Raising a lower bound a few operators at a time: 6 electrons in 4 orbitals of carbon suboxide with its C2–C3–C4 angle at 180°

Carbon suboxide (C₃O₂, SMILES O=C=C=C=O, with its heavy atoms numbered from the left), with its C2–C3–C4 angle set to 180°. It lies along y. Bond lengths in Å: C2–C3, C3–C4 1.27. We keep 6 electrons in 4 localized RHF/6-31G orbitals, and freeze the other 28. Filled in the mean field: 1 = σ(C2–C3), 2 = πx(C2–C3–C4), 3 = πz(C2–C3–C4). Empty: 4 = σ*(C2–C3).

Let a_p and b_p remove an up and a down electron from orbital p, and E_pq = a_p†a_q + b_p†b_q. Then H = Σ h_pq E_pq + ½ Σ (pq|rs) (E_pq E_rs − δ_qr E_ps) is defined by these rounded integrals, with h_pq = h_qp and (pq|rs) = (qp|rs) = (rs|pq). Any others are set to zero. That can drop small repulsion integrals, apart from their mean field, which we add to h. With that and the rounding, this H is only a model of the active space. Energies are in millihartree.
h11 = −3613, h22 = −2684, h33 = −2684, h44 = −2172, h14 = 146
(11|11) = 756, (11|22) = 475, (11|33) = 475, (11|44) = 723, (22|22) = 457, (22|33) = 422, (22|44) = 489, (33|33) = 457, (33|44) = 489, (44|44) = 747
(12|12) = 54, (13|13) = 54, (14|14) = 147, (23|23) = 18, (24|24) = 27, (34|34) = 27
(11|14) = 16, (22|14) = −48, (33|14) = −48
(12|24) = −15, (13|34) = −15

E₀ is the lowest energy of this finite-basis H for N↑ = 3 up and N↓ = 3 down electrons. Write u_p = a_p†a_p and d_p = b_p†b_p for the occupations. ⟨H⟩ is linear in the moments, the expectation values of normal-ordered products, which make up the reduced density matrices (RDMs). As H is real, we can take the state to be real, so that a product and its adjoint have the same moment. We also average every state over exchanging up and down, so that ⟨d1⟩ = ⟨u1⟩ and so on. Minimizing ⟨H⟩ over all values of the moments that meet a chosen set of necessary conditions is a semidefinite program, and gives a lower bound (the variational 2-RDM method, or bootstrap).

The N-representability conditions that we impose are:
- Sum rules: ⟨(N↑ − 3)X⟩ = ⟨(N↓ − 3)X⟩ = 0, where X is 1, a_p†a_q or b_p†b_q.
- Box bounds: a product of occupations has a moment between 0 and 1, and any other moment is within ±0.5.
- ⟨A†A⟩ ≥ 0 for each single operator A that is a product of one or two creators or annihilators.
- The square O†O has ⟨O†O⟩ ≥ 0 for every real combination O of the operators in a chosen basis, so that their moment matrix ⟨A†B⟩ is positive semidefinite. It has a block for each way of changing N↑ and N↓, up to exchanging them: a†a (with b†b and 1), a†b, aa, ba, a†a†, a†b†, a and a†. Complete blocks give the P (pair), Q (hole pair) and G (particle–hole) conditions. With only two holes, Q alone would already be exact.

This H is small enough to diagonalize, so we do that first. To make a trial state, we take the main kets of the exact lowest state, and optimize and round their amplitudes. This trial state, which we don't normalize, gives an upper bound. In its kets, pq creates the singlet pair a_p†b_q† + a_q†b_p†, and pp creates a_p†b_p†.
ψ = 500|11 22 33⟩ − 24|22 33 44⟩ − 5|11 22 44⟩ − 5|11 33 44⟩
Its energy is U ≈ −11063.466, and its correlation energy, counted from its first ket, is 7.5. The orbitals hold 2.00, 2.00, 2.00 and 0.00 electrons. By the gap we mean U minus the lower bound, and by a gain or loss a rise or fall of the lower bound. We also solve with complete blocks beforehand, and use that bound and E₀ to judge our progress and decide when to stop.

We start with these operators in the basis:
Complete blocks: aa
The bound is then −12054.

At each step we look for single operators or small groups that would rule out the current minimizer, and shortlist them, mainly by cheap estimates that use ψ. We try each candidate by solving again, and keep the one that raises the bound most per operator. Those that we show or work through are picked afterwards: the winner, and a sample that favours large gains and violations. Choices are made before rounding, and ties or very near ties are broken arbitrarily. Gains, losses and computed bounds follow from the rounded gaps, so a very small gain or loss shows as zero. Moments, matrix entries, weights and other diagnostics are each rounded from unrounded values, so they can disagree in the last digits, or show as zero when small. Numbers are computed in floating point unless they are called proved. Proved bounds are rounded outwards, and the windows between them come from the printed numbers, as do percentages. By the minimizer we mean the optimal moments, taken near their analytic centre if they aren't unique.

The dual solution is a certificate: it writes ⟨H⟩ as the bound plus nonnegative terms, such as weighted squares. A term's slack is its value in ψ, so the slacks add up to the gap and show where the bound, or ψ, falls short. In a tight certificate, an operator's square can therefore have a large weight only if the operator nearly annihilates ψ. A certificate's split into squares isn't unique, so squares that we quote in different places can come from different splits. In tables, O combines the new operators, and perhaps some already in the basis, so that its square has a negative average at the minimizer.

Step 1. The gap is 991. We try 22 candidates, and show 7.
Terms with most slack, taking at most one from each block: 294(0.5 + ⟨a1†b4†b1a4⟩) has 147; 294(0.5 + ⟨a1†b1†b4a4⟩) has 133; 171(0.5 + ⟨d1a1†a4⟩) has 85.
The off-diagonal moments that lower the minimizer's energy most, relative to ψ, are ⟨a1†b4†b1a4⟩ = −0.5 (0.00 in ψ; coefficient 294 in ⟨H⟩, counting every term with this moment), ⟨a1†b1†b4a4⟩ = −0.5 (−0.05 in ψ; coefficient 294 in ⟨H⟩), ⟨d2a1†a4⟩ = 0.5 (0.00 in ψ; coefficient −192 in ⟨H⟩) and ⟨d3a1†a4⟩ = 0.5 (0.00 in ψ; coefficient −192 in ⟨H⟩).
add | O | ⟨O†O⟩ | in ψ | gain
a1†b1, a1†b4 | a1†b1 − a1†b4 | −1.0 | <0.01 | 128
a1†b1, a4†b4 | a1†b1 − a4†b4 | −1.0 | 0 | 147
b1a1, b4a1, b1a4, b4a4 | b4a1 + b1a4 + b4a4 + 0.6 b1a1 | −4.4 | 0.30 | 471
a1†b1†, a2†b2†, a3†b3† | a1†b1† + a2†b2† + a3†b3† | −3.0 | <0.01 | 126
a1†b4†, a2†b2†, a3†b3†, a4†b1† | a1†b4† − a2†b2† − a3†b3† + a4†b1† | −6.0 | <0.01 | 225
a1†b4†, a2†b2†, a4†b1† | a1†b4† − a2†b2† + a4†b1† | −3.0 | <0.01 | 177
a1†b4†, a4†b1† | a1†b4† + a4†b1† | −1.0 | 0 | 147
We keep b1a1, b4a1, b1a4 and b4a4.

Step 2. The gap is 520. We try 22 candidates, and show 9.
Slack in each block or other part of the certificate, leaving out any that rounds to zero: box bounds 479, single operators 2, aa 15, ba 24.
Terms with most slack: 108(0.5 + ⟨a1†b1†b2a2⟩) has 54; 108(0.5 + ⟨a1†b1†b3a3⟩) has 54.
Off the diagonal, the energy is lowered most by ⟨a1†b1†b2a2⟩ = −0.5 (0.00 in ψ; coefficient 108 in ⟨H⟩), ⟨a1†b1†b3a3⟩ = −0.5 (0.00 in ψ; coefficient 108 in ⟨H⟩), ⟨a1†b2†b1a2⟩ = −0.5 (0.00 in ψ; coefficient 108 in ⟨H⟩) and ⟨a1†b3†b1a3⟩ = −0.5 (0.00 in ψ; coefficient 108 in ⟨H⟩).
The minimizer has ⟨a1†b4†b2a2⟩ = 0.5 (0.00 in ψ; coefficient −60 in ⟨H⟩), ⟨a1†b4†b3a3⟩ = 0.5 (0.00 in ψ; coefficient −60 in ⟨H⟩), ⟨a2†b2†b4a4⟩ = −0.5 (−0.01 in ψ; coefficient 54 in ⟨H⟩), ⟨u1d4⟩ = 0.02, ⟨u2d2⟩ = 0.98, ⟨u3d3⟩ = 0.98, ⟨u4d4⟩ = 0.02, ⟨d4a1†a4⟩ = 0.02, ⟨a2†b2†b3a3⟩ = −0.5 and ⟨a3†b3†b4a4⟩ = −0.5. For O = b4a1 − b4a4 − 0.8 b2a2 − 0.8 b3a3,
⟨O†O⟩ = ⟨u1d4⟩ + ⟨u4d4⟩ + 0.64⟨u2d2⟩ + 0.64⟨u3d3⟩ − 2⟨d4a1†a4⟩ − 1.6⟨a1†b4†b2a2⟩ − 1.6⟨a1†b4†b3a3⟩ + 1.6⟨a2†b2†b4a4⟩ + 1.6⟨a3†b3†b4a4⟩ + 1.28⟨a2†b2†b3a3⟩ = 1.29 (diagonal) − 3.88 (cross terms) = −2.59, against 1.3 in ψ.
Adding b2a2 and b3a3 would constrain ⟨a1†b1†b2a2⟩, ⟨a1†b1†b3a3⟩, ⟨a1†b4†b2a2⟩, ⟨a1†b4†b3a3⟩ and 3 more, whose box-bound terms have slack 54 + 54 + 30 + 30 + 71 = 239. They gain 114, and separately they gain 55 and 55.
Other candidates:
add | O | ⟨O†O⟩ | in ψ | gain
a1†b1, a2†b2 | a1†b1 − a2†b2 | −1.0 | 0 | 54
a1†b1, a3†b3 | a1†b1 − a3†b3 | −1.0 | 0 | 54
b2a2 | b4a1 − b4a4 − 0.7 b2a2 | −0.92 | 0.48 | 55
b3a3 | b4a1 − b4a4 − 0.7 b3a3 | −0.92 | 0.48 | 55
a1†b1†, a2†b2†, a3†b3† | a1†b1† + a2†b2† + a3†b3† | −3.0 | <0.01 | 126
a1†b2†, a2†b1† | a1†b2† + a2†b1† | −1.0 | 0 | 54
a1†b3†, a3†b1† | a1†b3† + a3†b1† | −1.0 | 0 | 54
a2†b2†, a3†b3†, a4†b1† | a2†b2† + a3†b3† − a4†b1† | −3.0 | <0.01 | 78
We keep b2a2 and b3a3.

Step 3. The gap is 406. We try 23 candidates, and show 12.
(a) The minimizer has ⟨a1†b3†b1a3⟩ = −0.5 (0.00 in ψ; coefficient 108 in ⟨H⟩), ⟨u1⟩ = 1, ⟨u3⟩ = 0.99 and ⟨u1d3⟩ = 0.99. For O = a1†b3† + a3†b1†,
⟨O†O⟩ = 2[1 − ⟨u1⟩ − ⟨u3⟩ + ⟨u1d3⟩] + 2⟨a1†b3†b1a3⟩ = 0.00 − 1.00 = −1.00, against 0 in ψ.
Adding a1†b3† and a3†b1† would constrain ⟨a1†b3†b1a3⟩, whose box-bound term has slack 54. They gain 54.
(b) The minimizer has ⟨a1†b2†b1a2⟩ = −0.5 (0.00 in ψ; coefficient 108 in ⟨H⟩) and ⟨a1†b2†b4a2⟩ = 0.5 (0.00 in ψ; coefficient −60 in ⟨H⟩). For A = a2†b2, B = a1†b1 and C = a1†b4,
⟨A†A⟩ = ⟨u2⟩ − ⟨u2d2⟩ = 0.01
⟨A†B⟩ = −⟨a1†b2†b1a2⟩ = 0.5, ⟨B†B⟩ = ⟨u1⟩ − ⟨u1d1⟩ = 0
⟨A†C⟩ = −⟨a1†b2†b4a2⟩ = −0.5, ⟨B†C⟩ = ⟨a1†a4⟩ − ⟨d1a1†a4⟩ = 0.22, ⟨C†C⟩ = ⟨u4⟩ − ⟨u1d4⟩ = 0
So O = A − 0.8B + 0.8C has ⟨O†O⟩ = −1.9, against less than 0.01 in ψ.
Adding a1†b1, a1†b4 and a2†b2 would constrain ⟨a1†b2†b1a2⟩ and ⟨a1†b2†b4a2⟩, whose box-bound terms have slack 54 + 30 = 84. They gain 123.
(c) The minimizer has ⟨u1d1⟩ = 1 and ⟨u3d3⟩ = 0.98. For O = a1†b1 − a3†b3,
⟨O†O⟩ = [⟨u1⟩ − ⟨u1d1⟩] + [⟨u3⟩ − ⟨u3d3⟩] + 2⟨a1†b3†b1a3⟩ = 0.00 + 0.01 − 1.00 = −0.99, against 0 in ψ.
Adding a1†b1 and a3†b3 would constrain ⟨a1†b3†b1a3⟩, whose box-bound term has slack 54. They gain 54.
Gains from other candidates: a1†a3, a3†a1 and b3†b1 → 106; a1†a3 and b3†b1 → 52; a2†a1 and b1†b2 → 52; a3†a1 and b3†b1 → 53; a1†b1, a1†b4 and a3†b3 → 123; a1†b1 and a2†b2 → 54; a1†b1†, a2†b2† and a3†b3† → 122; a1†b2† and a2†b1† → 54; a3†b1†, a3†b4† and a4†b3† → 57.
We keep a1†b1, a1†b4 and a2†b2. Since a1†b4 puts an electron into the nearly full σ(C2–C3), it nearly annihilates ψ, and its square averages to only 0.0023 there. The new certificate has a1†b4 in the square of a1†b4 − 0.5 a1†b1 + 0.12 a2†b2, with weight 259, and its cross terms with a1†b4 supply all of the coefficient −60 of ⟨a1†b2†b4a2⟩ in ⟨H⟩.

Step 4. The gap is 282.5. We try 22 candidates, and show 10.
Slack by part: box bounds 227, single operators 2, a†b 1, ba 53.
Terms with most slack: 108(0.5 + ⟨a1†b3†b1a3⟩) has 54; the square of b4a4 + 0.88 b1a1 + 0.87 b2a2 + 0.87 b3a3 + … with weight 24 has 51; 71(0.5 + ⟨a1†b1†b3a3⟩) has 36.
Off the diagonal, the energy is lowered most by ⟨a1†b1†b2a2⟩ = −0.5 (0.00 in ψ; coefficient 108 in ⟨H⟩), ⟨a1†b1†b3a3⟩ = −0.5 (0.00 in ψ; coefficient 108 in ⟨H⟩), ⟨a1†b3†b1a3⟩ = −0.5 (0.00 in ψ; coefficient 108 in ⟨H⟩) and ⟨a1†b3†b4a3⟩ = 0.5 (0.00 in ψ; coefficient −60 in ⟨H⟩).
The minimizer has ⟨a1†b3†b4a3⟩ = 0.5 (0.00 in ψ; coefficient −60 in ⟨H⟩), ⟨u1⟩ = 1, ⟨u4⟩ = 0.00, ⟨u1u3⟩ = 1.00 and ⟨u3u4⟩ = 0.00. For O = a3†a4 − b3†b1,
⟨O†O⟩ = [⟨u4⟩ − ⟨u3u4⟩] + [⟨u1⟩ − ⟨u1u3⟩] − 2⟨a1†b3†b4a3⟩ = 0.00 + 0.00 − 1.00 = −1.00, against less than 0.01 in ψ.
Adding a3†a4 and b3†b1 would constrain ⟨a1†b3†b4a3⟩, whose box-bound term has slack 30. They gain 29.9.
Other candidates:
add | O | ⟨O†O⟩ | in ψ | gain
a1†a2, b2†b1 | a1†a2 + b2†b1 | −1.0 | <0.01 | 51.6
a1†a3, b1†b3 | a1†a3 + b1†b3 | −1.0 | <0.01 | 54.0
a3†a1, b3†b1 | a3†a1 + b3†b1 | −1.0 | <0.01 | 53.7
a3†a1, b3†b4 | a3†a1 − b3†b4 | −1.0 | <0.01 | 29.9
a3†b3 | a1†b1 − a3†b3 | −1.0 | 0 | 101.9
a4†b4 | a2†b2 − a4†b4 | −1.0 | 0 | 28.6
a1†b3†, a3†b1† | a1†b3† + a3†b1† | −1.0 | 0 | 54.0
a1†b3†, a3†b4† | a1†b3† − a3†b4† | −1.0 | 0 | 30.0
a3†b1†, a4†b3† | a3†b1† − a4†b3† | −1.0 | 0 | 30.0
We keep a3†b3, which flips the spin in πz(C2–C3–C4). The new certificate has a3†b3 in the square of a1†b1 − 0.57 a3†b3 − 0.56 a1†b4 + 0.33 a2†b2, with weight 95, and its cross terms with a3†b3 supply all of the coefficient 108 of ⟨a1†b3†b1a3⟩ in ⟨H⟩.

Step 5. The gap is 180.6. We try 22 candidates, and show 10.
(a) The minimizer has ⟨a1†b1†b2a2⟩ = −0.5 (0.00 in ψ; coefficient 108 in ⟨H⟩), ⟨a1†b1†b3a3⟩ = −0.5 (0.00 in ψ; coefficient 108 in ⟨H⟩), ⟨a2†b2†b3a3⟩ = −0.50 (0.00 in ψ; coefficient 36 in ⟨H⟩), ⟨u1⟩ = 1.00, ⟨u2⟩ = 1.00, ⟨u3⟩ = 1.00, ⟨u1d1⟩ = 1.00, ⟨u2d2⟩ = 1.00 and ⟨u3d3⟩ = 1.00. For O = a1†b1† + a2†b2† + a3†b3†,
⟨O†O⟩ = [1 − 2⟨u1⟩ + ⟨u1d1⟩] + [1 − 2⟨u2⟩ + ⟨u2d2⟩] + [1 − 2⟨u3⟩ + ⟨u3d3⟩] + 2⟨a1†b1†b2a2⟩ + 2⟨a1†b1†b3a3⟩ + 2⟨a2†b2†b3a3⟩ = 0.00 + 0.00 + 0.00 − 1.00 − 1.00 − 1.00 = −3.00, against less than 0.01 in ψ.
Adding a1†b1†, a2†b2† and a3†b3† would constrain ⟨a1†b1†b2a2⟩ and ⟨a1†b1†b3a3⟩, whose box-bound terms have slack 36 + 36 = 72. They gain 119.2.
(b) The minimizer has ⟨a2†b4†b2a4⟩ = −0.5 (0.00 in ψ; coefficient 54 in ⟨H⟩) and ⟨u2d4⟩ = 0.00. For O = b4a2 + b2a4,
⟨O†O⟩ = 2⟨u2d4⟩ + 2⟨a2†b4†b2a4⟩ = 0.00 − 1.00 = −1.00, against less than 0.01 in ψ.
Adding b4a2 and b2a4 would constrain ⟨a2†b4†b2a4⟩, whose box-bound term has slack 27. They gain 26.9, though neither helps alone.
(c) The minimizer has ⟨u4⟩ = 0.00 and ⟨u4d4⟩ = 0.00. For O = a2†b2 − a4†b4,
⟨O†O⟩ = [⟨u2⟩ − ⟨u2d2⟩] + [⟨u4⟩ − ⟨u4d4⟩] + 2⟨a2†b4†b2a4⟩ = 0.00 + 0.00 − 1.00 = −1.00, against 0 in ψ.
Adding a4†b4 would constrain ⟨a2†b4†b2a4⟩ and ⟨a3†b4†b3a4⟩, whose box-bound terms have slack 27 + 27 = 54. It gains 55.6.
Gains from other candidates: a2†a3 and b3†b2 → 15.8; a3†a1 and b1†b3 → 51.5; a3†a2 and b2†b3 → 15.8; a1†b1† and a2†b2† → 51.6; a1†b1† and a3†b3† → 51.6; a2†b4† and a4†b2† → 27.0; a3†b4† and a4†b3† → 27.0.
We keep a4†b4, which flips the spin in σ*(C2–C3).

Step 6. The gap is 125.0. We try 22 candidates, and show 7.
Slack by part: box bounds 70, single operators 1, a†b 1, ba 53.
Terms with most slack: the square of b1a1 + 0.97 b2a2 + 0.97 b3a3 + 0.9 b4a4 + … with weight 19 has 53; 70(0.5 + ⟨a1†b1†b2a2⟩) has 35; 70(0.5 + ⟨a1†b1†b3a3⟩) has 35.
Off the diagonal, the energy is lowered most by ⟨a1†b1†b2a2⟩ = −0.5 (0.00 in ψ; coefficient 108 in ⟨H⟩), ⟨a1†b1†b3a3⟩ = −0.5 (0.00 in ψ; coefficient 108 in ⟨H⟩) and ⟨a2†b2†b3a3⟩ = −0.49 (0.00 in ψ; coefficient 36 in ⟨H⟩).
The minimizer has ⟨a1†b1†b2a2⟩ = −0.5 (0.00 in ψ; coefficient 108 in ⟨H⟩), ⟨u1⟩ = 1.00, ⟨u2⟩ = 1.00 and ⟨u1u2⟩ = 1.00. For O = a2†a1 + b1†b2,
⟨O†O⟩ = [⟨u1⟩ − ⟨u1u2⟩] + [⟨u2⟩ − ⟨u1u2⟩] + 2⟨a1†b1†b2a2⟩ = 0.00 + 0.00 − 1.00 = −1.00, against less than 0.01 in ψ.
Adding a2†a1 and b1†b2 would constrain ⟨a1†b1†b2a2⟩, whose box-bound term has slack 35. They gain 49.9.
Other candidates:
add | O | ⟨O†O⟩ | in ψ | gain
a2†a3, b3†b2 | a2†a3 + b3†b2 | −1.0 | <0.01 | 14.8
a3†a2, b2†b3 | a3†a2 + b2†b3 | −1.0 | <0.01 | 14.8
a1†b3, a3†b1 | a1†b3 − a3†b1 | −1.0 | <0.01 | 49.9
a1†b1†, a2†b2† | a1†b1† + a2†b2† | −1.0 | <0.01 | 50.0
a1†b1†, a2†b2†, a3†b3† | a1†b1† + a2†b2† + a3†b3† | −3.0 | <0.01 | 118.3
a1†b1†, a3†b3† | a1†b1† + a3†b3† | −1.0 | <0.01 | 50.0
We keep a1†b1†, a2†b2† and a3†b3†. Since a1†b1† puts an electron into the nearly full σ(C2–C3), it nearly annihilates ψ, and its square averages to only 0.0023 there. The new certificate has a1†b1† in the square of a1†b1† + 0.11 a2†b2† + 0.11 a3†b3†, with weight 490, and its cross terms with a1†b1† supply 105 of the coefficient 108 of ⟨a1†b1†b3a3⟩ in ⟨H⟩.

If a square averages to −v at the minimizer, forcing it up to zero should raise the bound by about kv²/2, where k is its stiffness. A new operator often gains more than that, since it allows other squares too. One extra solve gives the stiffness of every square: 1/k = gᵀ(∇²Φ)⁻¹g, where g is the gradient of that average with respect to the independent moments, and Φ = −μ Σ log det is the interior-point solver's barrier, summed over the blocks and scalar inequalities, at the central path's point with μ = gap/200. These estimates can be a poor guide, so we leave them out at steps where box bounds account for much of the gap, and out of a step's table, or its set of worked examples, if that has an estimate far above the gap.

Step 7. The gap is 6.74. We try 22 candidates, and show 9.
Terms with most slack: the square of b4a1 + b1a4 − 0.08 b2a2 − 0.08 b3a3 + … with weight 185 has 2.3; the square of a1†b1† + 0.12 a2†b2† + 0.12 a3†b3† with weight 487 has 1.2; the square of a1†b1† with weight 387 has 0.9.
add | lowest eigenvector of the enlarged matrix | eigenvalue −v | eigenvector's square in ψ | k | kv²/2 | gain
a1†a2, b2†b4 | 0.7 a1†a2 − 0.7 b2†b4 | −0.037 | 0.0012 | 2400 | 1.6 | 1.23
a1†a4, b4†b1 | a1†a4 + 0.08 b4†b1 | −0.0058 | 0.00082 | 190000 | 3.2 | 4.60
a3†a4, b1†b3 | 0.7 b1†b3 − 0.7 a3†a4 | −0.037 | 0.0012 | 2400 | 1.6 | 1.23
a4†a1, b1†b4 | b1†b4 + 0.08 a4†a1 | −0.0058 | 0.00082 | 190000 | 3.2 | 4.60
a1†b3, a3†b4 | 0.7 a1†b3 + 0.7 a3†b4 | −0.037 | 0.0012 | 2400 | 1.6 | 1.24
a4†b1 | a1†b4 + 0.2 a1†b1 − 0.1 a4†b4 − 0.08 a4†b1 + … | −0.0061 | 0.0010 | 150000 | 2.8 | 5.98
a1†b4† | 0.7 a1†b4† − 0.5 a2†b2† − 0.5 a3†b3† | −0.054 | 0.0001 | 8100 | 12 | 4.19
a4†b1† | 0.7 a4†b1† − 0.5 a2†b2† − 0.5 a3†b3† | −0.054 | 0.0001 | 8100 | 12 | 4.19
a4†b4† | a1†b1† + 0.1 a2†b2† + 0.1 a3†b3† + 0.08 a4†b4† | −0.0062 | 0.00081 | 200000 | 3.8 | 5.47
We keep a4†b1, which moves an electron from σ(C2–C3) to σ*(C2–C3) and flips its spin. To see why a1†b4 and a4†b1 go together, note that a1†b4|22 33 44⟩ = −a4†b1|11 22 33⟩. These kets have amplitudes −24 and 500 in ψ, so they cancel in a1†b4 − 0.048 a4†b1. Its square averages to 0 in ψ, against 0.0023 for a1†b4 alone. The new certificate has a4†b1 in the square of a1†b4 − 0.78 a4†b4 − 0.1 a1†b1 − 0.05 a4†b1 + …, with weight 1900, and its cross terms with a4†b1 supply 182 of the coefficient 294 of ⟨a1†b1†b4a4⟩ in ⟨H⟩.

Step 8. The gap is 0.760. We try 13 candidates, and show 8.
Slack by part: ba 0.54, a†b† 0.22.
Terms with most slack: the square of b4a4 − 0.56 b4a1 − 0.56 b1a4 + 0.05 b1a1 + … with weight 1188 has 0.54; the square of a2†b2† + a3†b3† + 0.22 a1†b1† with weight 235 has 0.22.
(a) The minimizer has ⟨a1†b4†b3a3⟩ = 0.010 (0.000 in ψ; coefficient −60 in ⟨H⟩), ⟨u3⟩ = 1.000, ⟨u4⟩ = 0.003, ⟨u1u3⟩ = 0.997 and ⟨u3u4⟩ = 0.003. For O = a3†a4 − 0.9 b1†b3,
⟨O†O⟩ = [⟨u4⟩ − ⟨u3u4⟩] + 0.81[⟨u3⟩ − ⟨u1u3⟩] − 1.8⟨a1†b4†b3a3⟩ = 0.0000 + 0.0024 − 0.0180 = −0.0156, against 0.0020 in ψ.
Adding a3†a4 and b1†b3 would give the enlarged matrix the lowest eigenvalue −0.0083, whose eigenvector's square has stiffness 71, which suggests a gain of 0.002. They gain 0.000. The new minimizer satisfies this square mainly by moving ⟨a1†b4†b3a3⟩ from 0.0095 to 0.0005.
(b) The minimizer has ⟨a1†b4†b2a2⟩ = 0.010 (0.000 in ψ; coefficient −60 in ⟨H⟩). For A = a1†b4† and B = a2†b2†,
⟨A†A⟩ = 1 − ⟨u1⟩ − ⟨u4⟩ + ⟨u1d4⟩ = 0
⟨A†B⟩ = ⟨a1†b4†b2a2⟩ = 0.010, ⟨B†B⟩ = 1 − 2⟨u2⟩ + ⟨u2d2⟩ = 0.000
So O = A − B has ⟨O†O⟩ = −0.020, against 0.0001 in ψ.
Adding a1†b4† would give eigenvalue −0.013 and stiffness 3400, so we expect 0.29. It gains 0.472.
(c) The minimizer has ⟨a1†b4†b2a2⟩ = 0.010 (0.000 in ψ; coefficient −60 in ⟨H⟩). For A = a2†b2† and B = a4†b1†,
⟨A†A⟩ = 1 − 2⟨u2⟩ + ⟨u2d2⟩ = 0.000
⟨A†B⟩ = ⟨a1†b4†b2a2⟩ = 0.010, ⟨B†B⟩ = 1 − ⟨u1⟩ − ⟨u4⟩ + ⟨u1d4⟩ = 0
So O = A − B has ⟨O†O⟩ = −0.020, against 0.0001 in ψ.
Adding a4†b1† would give eigenvalue −0.013 and stiffness 3400, so we expect 0.29. It gains 0.472.
Gains from other candidates: a1†a2 and b2†b4 → 0.000; a1†a3 and b3†b4 → 0.000; a1†b2 and a2†b4 → 0.000; a1†b3 and a3†b4 → 0.000; a4†b4† → 0.250.
We keep a1†b4†, which puts a pair into σ(C2–C3) and σ*(C2–C3).

Step 9. The gap is 0.288. We try 13 candidates, and show 7.
(a) The minimizer has ⟨a1†b3†b1a3⟩ = −0.00024 (0.00000 in ψ; coefficient 108 in ⟨H⟩). For A = a3†a1, B = b3†b1 and C = b1†b3,
⟨A†A⟩ = ⟨u1⟩ − ⟨u1u3⟩ = 0.00020
⟨A†B⟩ = ⟨a1†b3†b1a3⟩ = −0.000238, ⟨B†B⟩ = ⟨u1⟩ − ⟨u1u3⟩ = 0.00020
⟨A†C⟩ = ⟨a1†b1†b3a3⟩ = −0.00023, ⟨B†C⟩ = 0, ⟨C†C⟩ = ⟨u3⟩ − ⟨u1u3⟩ = 0.002
So O = A + B + 0.1C has ⟨O†O⟩ = −0.00010, against 0.00032 in ψ.
Adding a3†a1, b1†b3 and b3†b1 would give eigenvalue −0.000054 and stiffness 3900000, so we expect 0.006. They gain 0.005.
(b) The minimizer has ⟨a1†b1†b2a2⟩ = −0.0002 (0.0005 in ψ; coefficient 108 in ⟨H⟩) and ⟨a2†b2†b4a4⟩ = −0.014 (−0.010 in ψ; coefficient 54 in ⟨H⟩). For A = a1†b1†, B = a2†b2† and C = a4†b4†,
⟨A†A⟩ = 1 − 2⟨u1⟩ + ⟨u1d1⟩ = 0.0019
⟨A†B⟩ = ⟨a1†b1†b2a2⟩ = −0.0002, ⟨B†B⟩ = 1 − 2⟨u2⟩ + ⟨u2d2⟩ = 0.0000
⟨A†C⟩ = ⟨a1†b1†b4a4⟩ = −0.047, ⟨B†C⟩ = ⟨a2†b2†b4a4⟩ = −0.014, ⟨C†C⟩ = 1 − 2⟨u4⟩ + ⟨u4d4⟩ = 1.00
So O = A + 0.9B + 0.06C has ⟨O†O⟩ = −0.0020, against 0.00001 in ψ.
Adding a4†b4† would give eigenvalue −0.0016 and stiffness 370000, so we expect 0.47, except that a gain can't exceed the gap. It gains 0.285.
Gains from other candidates: a1†a2, a2†a1 and b2†b1 → 0.005; a1†a3, a3†a1 and b3†b1 → 0.005; a2†a1, b1†b2 and b2†b1 → 0.005; a2†a1 and b2†b1 → 0.003; a3†a1 and b3†b1 → 0.003.
We keep a4†b4†, which puts a pair into σ*(C2–C3). Note that a1†b1†|22 33 44⟩ = a4†b4†|11 22 33⟩. These kets have amplitudes −24 and 500 in ψ, so they cancel in a1†b1† + 0.048 a4†b4†. Its square averages to 0 in ψ, against 0.0023 for a1†b1† alone. The new certificate has a4†b4† in the square of a1†b1† + 0.35 a2†b2† + 0.35 a3†b3† + 0.05 a4†b4† + …, with weight 1445, and its cross terms with a4†b4† supply 156 of the coefficient 294 of ⟨a1†b1†b4a4⟩ in ⟨H⟩.

With 17 operators added, the bound is −11063.469 and the gap is 0.003. We stop here, because little is left to gain in this way.

Completing every block, which gives all of P, Q and G, would leave a gap of 0.003. Adding the T1 and T2 conditions as well, ⟨O†O + OO†⟩ ≥ 0 for every cubic O, would leave 0.003.

A cheaper search takes the candidate with the highest score per operator at each step, without trying the others. Let −v be the lowest eigenvalue that the candidate's block would have at the minimizer, and s the average in ψ of that eigenvector's square. From the same start, each score picks up to 14 operators, and stops sooner if it finds no candidate that fits. These are its picks, and the gap after each:
By the violation v: a1†b4†, a2†b2†, a3†b3† and a4†b1† → 766; a1†b1† → 530; a4†b4† → 255.6; a1†b3†, a3†b1†, a3†b4† and a4†b3† → 144.6; a1†b2†, a2†b1†, a2†b4† and a4†b2† → 18.00.
By the relative violation v/(v + s): a1†b1 and a2†b2 → 937; a3†b3 → 865; a4†b4 → 664; a1†b4 → 380; a4†b1 → 239.5; a1†b4† and a2†b2† → 209.5; a3†b3† → 161.5; a1†b1† → 53.5; a4†b4† → 0.003.
By their product v²/(v + s): a1†b4†, a2†b2†, a3†b3† and a4†b1† → 766; a1†b1† → 530; a4†b4† → 255.6; a1†b3†, a3†b1†, a3†b4† and a4†b3† → 144.6; a1†b2†, a2†b1†, a2†b4† and a4†b2† → 18.00.
The search above left 6.74 after 14 operators.

For a proof in whole numbers, we take the conditions that we chose, and leave out operators or split blocks wherever that loses little. We then search for whole numbers near their sum-of-squares certificate for 40⟨H⟩, by lattice reduction and simulated annealing. Each Gram matrix Z below is given by its lower triangle. It is positive semidefinite, since in Gaussian elimination every pivot is positive, and so Σ Z_AB ⟨A†B⟩ ≥ 0.

a1†b4: 82240
a1†b1: −3841 63928
a3†b3: 1282 −2160 60969
a2†b2: 1277 −2160 −720 60913
a4†b4: −4023 −5880 −1080 −1080 23888
a4†b1: −3960 183 −82 −77 204 191
Pivots: 82240, 63749, 60880, 60813, 23064, 0.30

a3†b3†: 94047
a2†b2†: 720 93974
a1†b1†: 2160 2160 41611
a1†b4†: −1200 −1200 1462 33961
a4†b4†: 1080 1080 1920 21 109
Pivots: 94047, 93968, 41512, 33875, 0.06

Single squares, with |O|² = O†O: 7852|a2†a3†|² + 63016|a2†b3†|²
Sum rules: (N↑ − 3)(−35465 + 21420 u1 − 5280 a1†a4 + 12300 u2 + 12300 u3 + 24660 u4 + 52557 d1 − 7680 b1†b4 − 14539 d2 − 14539 d3 + 53659 d4)
Subtract the averages of all these from 40⟨H⟩. For example, these coefficients of 40⟨H⟩ split as follows:
⟨a1†a4⟩: 23360 = −7274 (a†b) − 2966 (a†b†) + 33600 (sum rules)
⟨a1†b1†b2a2⟩: 4320 = 4320 (a†b†)
⟨a1†b1†b3a3⟩: 4320 = 4320 (a†b†)
⟨a1†b1†b4a4⟩: 11760 = 7920 (a†b) + 3840 (a†b†)
⟨a2†b2†b3a3⟩: 1440 = 1440 (a†b†)
⟨a2†b2†b4a4⟩: 2160 = 2160 (a†b†)
⟨a3†b3†b4a4⟩: 2160 = 2160 (a†b†)
The remainder is −440965 − 369⟨u2⟩ − 279⟨u3⟩ + 53⟨u4⟩ − 40⟨u1u2⟩ − 40⟨u1u3⟩ − 18⟨u1d2⟩ − 18⟨u1d3⟩ + 94⟨u1d4⟩ − 132⟨u2u3⟩ − 242⟨u2d2⟩ − 178⟨u2d3⟩ − 259⟨u3d3⟩, which by the box bounds is at least −442540.
So E₀ ≥ −442540/40. The computed bound was −11063.469, so this shorter proof gives up 0.031.

With the trial state, we have proved −11063.500 ≤ E₀ ≤ −11063.465, a window of 0.035, or 0.47% of ψ's correlation energy. Our earlier diagonalization gave E₀ ≈ −11063.469, so the lower bound is off by 0.031 and the upper by 0.004.